TM gap above band 1 of a hexagonal photonic crystal of round rods, with plane group p6mm

Light in the plane of an infinite crystal obeys −∇²E = (2πν)² εE, for the field perpendicular to the plane, where ν is 1 over the vacuum wavelength. The cell is spanned by two unit vectors 120° apart. With centres in fractional coordinates, ε = 4 in a disc of radius 0.22 centred at (0, 0); and ε = 1 elsewhere. Bound max ν₁(k) and min ν₂(k) over the Brillouin zone.

Bounds, including that on |k|, are rounded outwards (lower ones down, upper ones up). So are the percentages that bound gap/midgap, which come from the printed bounds on ν.

Wave vectors are listed in the reciprocal basis, so exp(2πi G·r) is periodic for integers G = (h, j), and |G|² = (4/3)[h² + hj + j²]. The discs fill f = π×0.22²/(√3/2) ≈ 0.1756 of the cell. So ε has mean 1.527 and Fourier coefficients 3 × f F S, where F = 2J₁(x)/x at x = 2π|G| × radius, and S is the mean of exp(−2πi G·r) over the centres. These are the first few, with each entry calculated from unrounded values:

G | G² | x | F | S | coefficient
(1, 0) | 4/3 | 1.60 | 0.714 | 1 | 0.376
(1, 1) | 4 | 2.76 | 0.305 | 1 | 0.161
(2, 0) | 16/3 | 3.19 | 0.166 | 1 | 0.087
(2, 1) | 28/3 | 4.22 | −0.069 | 1 | −0.037
(3, 0) | 12 | 4.79 | −0.124 | 1 | −0.065
(2, 2) | 16 | 5.53 | −0.123 | 1 | −0.065
(3, 1) | 52/3 | 5.75 | −0.110 | 1 | −0.058

Write [g] for a function's matrix in the kept plane waves. Ritz's method, with [ε], gives upper bounds. By Cauchy–Schwarz, multiplication by a positive g is at least the operator that is [1/g]⁻¹ on those waves and 0 on the rest. Apply that to g = c − ε, with a constant c > 4. The omitted waves then decouple and see ε = c. So replacing [ε] by c − [1/g]⁻¹ gives lower bounds, so long as each omitted wave has |k + G|² ≥ cν².

For example, at k = (1/2, 0) keep the two waves with |k + G|² = 1/3, the next having 1. The better standing wave puts 0.1756 + 0.1253 of its square in the discs, so its Ritz value is ν² ≈ (1/3)/(0.3009×4 + 0.6991×1), and ν₁ ≤ 0.419. For ν = 0.374, c ≈ 7.149, and the replacement's larger eigenvalue is c − 1/(0.3009×0.31756 + 0.6991×0.16263) ≈ 2.370, at most |k|²/ν² ≈ 2.383. So ν₁ ≥ 0.374 there.

Symmetry and time reversal leave 1/12 of the zone, a triangle with corners Γ = (0, 0), M = (1/2, 0) and K = (1/3, 1/3). There |k| ≤ 0.667, so c = (least omitted |G| − 0.667)²/0.82², rounded down, serves up to ν = 0.82. Where a coarse search puts the edges:

waves | next G² | c | ν₁ at K | ν₂ at M | time
13 | 16/3 | 4.01 | [0.355, 0.429] | [0.409, 0.533] | 5 ms
43 | 52/3 | 18.1 | [0.4239, 0.4261] | [0.5283, 0.5303] | 10 ms
121 | 48 | 58.3 | [0.42558, 0.42591] | [0.52975, 0.53007] | 33 ms
349 | 388/3 | 170 | [0.425819, 0.425882] | [0.529970, 0.530031] | 0.3 s

With 349 waves, the symmetry points and corners have:

k | vacuum ν² | ν₁ | ν₂
Γ | 0, 4/3 (×6) | [0.000, 0.001] | [0.771, 0.772]
M | 1/3 (×2) | [0.397, 0.398] | [0.529, 0.531]
K | 4/9 (×3) | [0.425, 0.426] | [0.607, 0.608]

The quadratic form is convex in k. So on a triangle, the top Ritz value in the centre's lowest state is greatest at a corner, and bounds ν₁ from above. Five triangles give ν₁ ≤ 0.4556:

corners | its ν there
Γ, M, (1/6, 1/6) | 0.0475, 0.4545, 0.2648
(1/6, 1/6), (1/3, 1/12), (1/4, 1/4) | 0.2687, 0.3418, 0.3831
(1/4, 1/4), (1/3, 1/12), (1/3, 5/24) | 0.3786, 0.3444, 0.4048
(1/4, 1/4), (1/3, 5/24), K | 0.3885, 0.4020, 0.4469
(1/3, 1/12), M, K | 0.3659, 0.4071, 0.4556

For ν₂, take the lower-bound form, replace it by its tangent in k at the centre, and add a large penalty, of rank one, on its own lowest state there. The least eigenvalue is then at most ν₂², and concave in k, so it's least at a corner. Five triangles give ν₂ ≥ 0.4865:

corners | its ν there
Γ, (1/4, 0), (1/6, 1/6) | 0.7547, 0.6541, 0.6366
(1/6, 1/6), (1/3, 1/12), K | 0.6286, 0.5771, 0.5378
(1/4, 0), (1/3, 1/12), (1/6, 1/6) | 0.6552, 0.5777, 0.6428
(1/4, 0), M, (1/3, 1/12) | 0.6441, 0.4865, 0.5831
(1/3, 1/12), M, K | 0.5617, 0.5074, 0.5601

Now bisect the worst cell repeatedly, each half keeping its parent's bound if that is better.

triangles | max ν₁ ≤ | min ν₂ ≥ | gap/midgap ≥ | time
1 + 1 | 0.5068 | 0.4604 | not proved | 0.1 s
5 + 5 | 0.4556 | 0.4865 | 6.5% | 0.6 s
20 + 20 | 0.4266 | 0.5295 | 21.5% | 2.3 s
80 + 80 | 0.4259 | 0.5299 | 21.7% | 8.7 s

So 0.4259 < ν < 0.5299 has no TM mode. Conversely ν₁ ≥ 0.425819 at K and ν₂ ≤ 0.530031 at M, which encloses both edges and limits the ratio to 21.9%. Before rounding, the cutoff's uncertainty in those two levels makes up nearly all of the enclosures' combined width. Those two Ritz states hold 82% and 25% of their electric energy where ε = 4.

TE modes fill this gap: band 1 runs from 0 at Γ to above 0.578 at K.

With 151 waves and other sizes:

radius | max ν₁ | min ν₂
0.19 | [0.451, 0.453] | [0.549, 0.550]
0.21 | [0.433, 0.435] | [0.536, 0.538]
0.23 | [0.417, 0.419] | [0.522, 0.523]
0.25 | [0.404, 0.405] | [0.505, 0.506]

Raising ε anywhere lowers every frequency, so 0.453 < ν < 0.505 stays free of TM modes even if each radius errs independently by up to 0.03.